Barta's bound for the Heisenberg model on a 12-site fragment of the square lattice

For 12 spins 1/2, H = Σ Sᵢ·Sⱼ over 16 bonds: 1–2, 1–4, 2–5, 3–4, 3–7, 4–5, 4–8, 5–6, 5–9, 6–10, 7–8, 8–9, 8–11, 9–10, 9–12, 11–12. Bound the lowest energy E with total Sᶻ = 0, and the step from E to the lowest energy with Sᶻ = 1.

Bounds are rounded outwards (lower ones down, upper ones up) unless marked “about”. Errors and the step's range come from the printed bounds.

Rotating the sublattice {1,3,5,8,10,12} by π about z (Marshall) makes every exchange element −1/2, so E ≥ min Hψ/ψ for any ψ > 0 on the 924 configurations with 6 spins down. By Lieb–Mattis the ground state has spin (6 − 6)/2 = 0, so E is its energy. If a counts antiparallel bonds, ψ = 1 has Hψ/ψ = 4 − a. As a is at most 16 and averages 16×2×6×6/(12×11) = 96/11, −12 ≤ E ≤ −4.727.

Take ψ = tᵃ with t = 1.3. Exchanging an antiparallel bond's spins adds −½t^(the change in a) to the diagonal energy. The worst configuration at each a:
a | configurations | down spins of the worst | Hψ/ψ
16 | 2 | {2,4,6,7,9,11} | −4 − ½(4t⁻² + 8t⁻⁴ + 4t⁻⁶) ≥ −6.999
14 | 8 | {2,3,4,6,9,11} | −3 − ½(t² + 6t⁻² + 6t⁻⁴ + t⁻⁶) ≥ −6.775
12 | 88 | {1,5,6,7,9,11} | −2 − ½(t² + 4 + 7t⁻²) ≥ −6.917
10 | 272 | {2,4,5,6,7,11} | −1 − ½(t⁶ + t² + 2 + 6t⁻²) ≥ −7.034
8 | 422 | {2…6,11} | −½(t⁶ + 3t² + 4) ≥ −6.949
6 | 120 | {1,2,4,5,8,9} | 1 − ½(2t⁴ + 4t²) ≥ −5.237
4 | 12 | {1…6} | 2 − ½(2t⁶ + 2t²) ≥ −4.517
So E ≥ −7.034. Raising t worsens the row a = 10, and lowering it a = 16. Numerically, those values of a hold 24% and 17% of the true state's weight.

For comparison, H is the sum of the stars of 2 and 4 bonds around {1,3,5,8,10,12}, with the minima −(2 + 2)/4 and −(4 + 2)/4, so E ≥ −4×1 − 2×1.5 = −7.

The eigenvector certifies −6.42412 ≤ E ≤ −6.42411. Barta's and Rayleigh's bounds, each optimized, with parameters counted after symmetry and errors relative to that upper end:
  tᵃ (1 parameter): −7.015 (9.2%) and −6.081 (5.3%)
  a factor per bond (3 parameters): −6.935 (8.0%) and −6.296 (2.0%)
  + pairs at distance 2 (7 parameters): −6.665 (3.7%) and −6.394 (0.47%)
  + all pairs (10 parameters): −6.600 (2.7%) and −6.413 (0.17%)
Rayleigh's best t is about 1.437, and at its unrounded value Barta's bound is about −9.5.

With 5 spins down, such functions give [−6.105, −5.85]. So by them alone the singlet–triplet gap lies between −6.105 + 6.413 = 0.308 and −5.85 + 6.6 = 0.75. That sector's eigenvector certifies [−5.87196, −5.87195], and the two eigenvectors narrow the difference to [0.55215, 0.55217].